A lower bound from overlapping impurity models for a 12-site piece of the triangular lattice in the Hubbard model

The sites, with one orbital each, lie on a triangular grid:

         1
       2   3   4   5
 6   7   8   9  10
  11          12

The 20 nearest-neighbour bonds are 1–2–3–4–5, 6–7–8–9–10, 1–3, 2–7, 2–8, 3–8, 3–9, 4–9, 4–10, 5–10, 6–11, 7–11, 9–12 and 10–12. The Hamiltonian is H = −t Σ hᵢⱼ + Σ εᵢnᵢ + U Σ nᵢ↑nᵢ↓, where hᵢⱼ = Σσ (c†ᵢσ cⱼσ + h.c.) hops along a bond. Here t = 1 and U = 4, so energies are in units of t. The site energy εᵢ is −2 on site 5, and 0 elsewhere.

We bound E₀, the lowest energy of this finite lattice model with 13 electrons, by writing H as small impurity models plus free electrons.

Bounds are rounded outwards (lower ones down, upper ones up). Gaps and their percentages come from the printed numbers.

The one-electron levels are −3.951, −2.951, −1.937, −1.421, −0.257, −0.165, 0.794, 1, 1.337, 1.600, 1.867 and 2.085, so 13 free electrons leave an open shell, with one in the orbital at 0.794. The best determinant found gives −6.910 and a Lanczos vector of spin 1/2 over 731,808 determinants gives E₀ ≤ −8.566. The difference, 1.656, serves as the correlation energy.

Let P be the spin-summed density matrix of free electrons at a temperature τ. For τ = 2, the best of seven tried for single sites, the chemical potential is 0.31 and the occupations, each rounded from its full value, are 1.79, 1.67, 1.51, 1.41, 1.14, 1.12, 0.88, 0.83, 0.75, 0.69, 0.63 and 0.58. In P, site i is tied to just one other orbital, its bath fᵢ ∝ Σ Pᵢⱼcⱼ over j ≠ i. Since 4n↑n↓ = 2(n − 1)² + 2(n − 1), we take from H, for each site, the two-orbital piece 2(nᵢ − 1)² − vΣσ(c†ᵢσfᵢσ + h.c.) + a(nᵢ − 1) + b(Σσ f†ᵢσfᵢσ − 1), with fᵢ normalized. What remains has no interaction, and the lowest energies of all the parts add up to a lower bound, although the fᵢ overlap. A piece's lowest energy is taken over all electron numbers. Below, fᵢ is row i of 100P, rounded and without its smallest entries, for the first of the equivalent sites; v, a and b are tuned; and the slack is the piece's mean in the symmetry-averaged trial state less its bound.

sites | fᵢ ∝ | v | a | b | energy ≥ | slack
1 | 22c₂ + 22c₃ − 2c₈ − 2c₉ | 0.65 | −0.85 | −0.42 | −0.6542 | 0.101
2 | 22c₁ + 21c₇ + 21c₈ + 20c₃ − 2c₄ − 2c₉ | 0.69 | −0.62 | −0.47 | −0.7060 | 0.141
3 | 22c₁ + 21c₄ + 20c₂ + 20c₈ + 20c₉ − 2c₅ − 2c₇ − 2c₁₀ − 2c₁₂ | 0.77 | −0.48 | −0.57 | −0.8369 | 0.156
4 | 21c₃ + 20c₉ + 20c₁₀ + 19c₅ − 2c₂ − 2c₈ − 2c₁₂ | 0.74 | −0.59 | −0.54 | −0.7891 | 0.159
5 | 19c₄ + 19c₁₀ − 3c₉ − 2c₃ − 2c₁₂ | 0.73 | −2.75 | −0.38 | −1.3181 | 0.067
6, 11 | 23c₁₁ + 22c₇ | 0.59 | −0.75 | −0.37 | −0.5621 | 0.130
7 | 22c₆ + 22c₁₁ + 21c₂ + 21c₈ − 2c₃ | 0.67 | −0.57 | −0.4 | −0.6742 | 0.188
8 | 21c₂ + 21c₇ + 21c₉ + 20c₃ − 2c₁ − 2c₄ − 2c₁₀ | 0.74 | −0.72 | −0.53 | −0.7941 | 0.160
9 | 22c₁₂ + 21c₈ + 20c₃ + 20c₄ + 20c₁₀ − 3c₅ − 2c₁ − 2c₂ | 0.77 | −0.47 | −0.59 | −0.8402 | 0.153
10 | 22c₁₂ + 20c₄ + 20c₉ + 19c₅ − 2c₃ − 2c₈ | 0.67 | −0.43 | −0.47 | −0.6722 | 0.136
12 | 22c₉ + 22c₁₀ − 2c₃ − 2c₄ − 2c₅ | 0.68 | −0.81 | −0.46 | −0.7042 | 0.105

The 12 pieces add up to at least −9.1134. H's one-body matrix less theirs has eigenvalues e = 0.710, 0.746, 0.896, 0.916, 0.995, 1.085, 1.088, 1.091, 1.183, 1.379, 1.529 and 1.741, and the remainder is Σ e(n − 1) over those orbitals. With 13 electrons Σ e(n − 1) is at least −1.576, so E₀ ≥ −1.576 − 9.1134 = −10.6894. The 12 pieces' slacks add up to 1.626, which is 77% of the 2.1234 between this and the upper bound.

With P unrounded, τ sets how far the baths reach. A piece can also be a bond with its baths (orthogonalized to it and each other), any one-body terms and tuned shares of U. Each bound is found and verified in about 0.3 s for sites and 1.7 s for bonds, and gaps are shares of the correlation energy.

τ | neighbours' share of Σ Pᵢⱼ², i ≠ j | E₀ ≥ from 12 sites | gap | E₀ ≥ from 20 bonds | gap
0.1 | 80% | −11.640 | 186% | −10.050 | 90%
0.2 | 81% | −11.511 | 178% | −10.019 | 88%
0.3 | 83% | −11.362 | 169% | −9.958 | 84%
0.5 | 88% | −10.957 | 144% | −9.817 | 76%
0.7 | 92% | −10.723 | 130% | −9.738 | 71%
1 | 96% | −10.604 | 123% | −9.700 | 68%
2 | 99% | −10.576 | 121% | −9.735 | 71%

Without baths, the bounds and gaps are −16.394 (473%) for sites, −14.698 (370%) for bonds and −11.238 (161%) for triples. At best, −9.700 ≤ E₀ ≤ −8.566. At other U, the best of those temperatures give:

U | best determinant | E₀ ≤ | τ | E₀ ≥ from sites | gap | τ | E₀ ≥ from bonds | gap
0.5 | −18.7167 | −18.7548 | 0.3 | −18.9728 | 572% | 0.2 | −18.8309 | 200%
1 | −16.872 | −17.027 | 0.5 | −17.489 | 298% | 0.2 | −17.227 | 129%
2 | −13.237 | −13.847 | 0.7 | −14.817 | 159% | 0.5 | −14.370 | 86%
8 | 0.032 | −1.313 | 2 | −4.490 | 236% | 2 | −3.163 | 138%